A one-dimensional mixture of four Bose gases with contact repulsion

Spinless particles fill an infinite line, with ħ = 1, total density 1 and pair potentials λc δ(x − x′). We bound the ground-state energy per particle, E, at λ = 0.02, 0.1, 1 and 10.

Species | Density | Mass | c with A | c with B | c with C | c with D
A (boson) | 0.1 | 1 | 4 | 3 | 1 | 3
B (boson) | 0.3 | 1.25 | 3 | 3 | 1 | 1
C (boson) | 0.5 | 2 | 1 | 1 | 2 | 2
D (boson) | 0.1 | 5 | 3 | 1 | 2 | 5

Bounds on E and e(γ) are rounded outwards (lower ones down, upper ones up). Gaps come from the printed numbers.

A Lieb–Liniger gas of density n, inverse mass μ and coupling g has the energy density μn³e(γ)/2, with γ = g/(μn). Here e rises from γ at weak coupling to π²/3, and is enclosed from its integral equation, at the unrounded γ. The lowest state of any symmetry is bosonic, so this is a lower bound for any set of species that share μ and g. Split H into such pieces, where the μ's of those that hold a species add to at most its 1/mass, and the g's of those that hold a pair to at most its λc. The pieces' energies add to a lower bound.

λ | Piece | n | μ | g | γ | e(γ) ≥ | Energy
0.02 | ABCD | 1 | 0.13 | 0.02 | 0.154 | 0.1297 | 0.008431
0.02 | AB | 0.4 | 0.666 | 0.04 | 0.150 | 0.1269 | 0.002704
0.02 | CD | 0.6 | 0.066 | 0.0173 | 0.437 | 0.3265 | 0.002327
0.02 | A | 0.1 | 0.204 | 0.02 | 0.980 | 0.6295 | 0.000064
0.02 | C | 0.5 | 0.304 | 0.0027 | 0.0178 | 0.01677 | 0.000319
0.02 | D | 0.1 | 0.004 | 0.0627 | 157 | 3.207 | 0.000006
So E ≥ 0.01385. Unused coupling: AD 0.04, CD 0.0027.
0.1 | ABCD | 1 | 0.194 | 0.1 | 0.515 | 0.3754 | 0.03641
0.1 | AB | 0.4 | 0.606 | 0.2 | 0.825 | 0.5503 | 0.01067
0.1 | CD | 0.6 | 0.0057 | 0.0053 | 1.55 | 0.8823 | 0.00054
0.1 | A | 0.1 | 0.2 | 0.1 | 5.00 | 1.768 | 0.00018
0.1 | C | 0.5 | 0.3003 | 0.0947 | 0.631 | 0.4435 | 0.00832
0.1 | D | 0.1 | 0.0003 | 0.3947 | 13200 | 3.288 | 5×10⁻⁷
So E ≥ 0.0561. Unused coupling: AD 0.2, CD 0.0947.
1 | ABCD | 1 | 0.2 | 0.65 | 3.25 | 1.415 | 0.1415
1 | ABC | 0.9 | 0.15 | 0.345 | 2.56 | 1.228 | 0.0671
1 | AB | 0.4 | 0.446 | 2 | 11.2 | 2.389 | 0.0341
1 | A | 0.1 | 0.204 | 1.005 | 49.3 | 3.038 | 0.0003
1 | B | 0.3 | 0.004 | 0.005 | 4.17 | 1.618 | 0.0001
1 | C | 0.5 | 0.15 | 1.005 | 13.4 | 2.504 | 0.0235
So E ≥ 0.266. Unused coupling: AB 0.005, AC 0.005, AD 2.35, BC 0.005, BD 0.35, CD 1.35, DD 4.35.
10 | ABCD | 1 | 0.2 | 4.5 | 22.5 | 2.778 | 0.2778
10 | ABC | 0.9 | 0.3 | 5.5 | 20.4 | 2.732 | 0.2987
10 | AB | 0.4 | 0.3 | 20 | 167 | 3.212 | 0.0308
10 | A | 0.1 | 0.2 | 10 | 500 | 3.263 | 0.0003
So E ≥ 0.607. Unused coupling: AD 25.5, BD 5.5, CC 10, CD 15.5, DD 45.5.

From above, a group of species shares one Lieb–Liniger wavefunction, with μ averaged over its particles and g over its pairs. Groups that overlap are independent, and add the mean field λc n n′ for each two of their species. Separate domains divide the line; n is then the density inside one, and its energy is weighted by its share.

λ | Group | Domain (share) | n | μ | g | γ | e(γ) ≤ | Energy
0.02 | AB | 1 (1) | 0.4 | 0.85 | 0.06125 | 0.180 | 0.14980 | 0.004075
0.02 | CD | 1 (1) | 0.6 | 0.45 | 1/24 | 0.154 | 0.13014 | 0.006325
Mean field adds 0.005200, so E ≤ 0.01560.
0.1 | AB | 1 (1) | 0.4 | 0.85 | 0.30625 | 0.901 | 0.5896 | 0.01604
0.1 | CD | 1 (1) | 0.6 | 0.45 | 5/24 | 0.772 | 0.5220 | 0.02537
Mean field adds 0.02600, so E ≤ 0.0675.
1 | ABC | 1 (0.9) | 1 | 59/90 | 139/81 | 2.62 | 1.2466 | 0.3677
1 | D | 2 (0.1) | 1 | 0.2 | 5 | 25.0 | 2.8237 | 0.0282
So E ≤ 0.396.
10 | ABC | 1 (0.93) | 30/31 | 59/90 | 1390/81 | 27.0 | 2.855 | 0.7888
10 | D | 2 (0.07) | 10/7 | 0.2 | 50 | 175 | 3.216 | 0.0656
So E ≤ 0.855.

Method | λ = 0.02 | λ = 0.1 | λ = 1 | λ = 10
E ≥, pieces of one species (0.03 s per λ) | 0.00681 | 0.0260 | 0.095 | 0.134
E ≥, pieces of up to two species (0.1 s) | 0.01167 | 0.0473 | 0.210 | 0.395
E ≥, pieces of up to three species (0.2 s) | 0.01337 | 0.0542 | 0.255 | 0.555
E ≥, pieces of up to four species (0.2 s) | 0.01385 | 0.0561 | 0.266 | 0.607
E ≤, all independent | 0.01582 | 0.0711 | 0.546 | 4.635
E ≤, one group | 0.01588 | 0.0696 | 0.404 | 0.879
E ≤, all apart | 0.02346 | 0.0975 | 0.479 | 0.872
E ≤, best grouping | 0.01560 | 0.0675 | 0.396 | 0.855
best gap/upper bound | 11% | 17% | 33% | 29%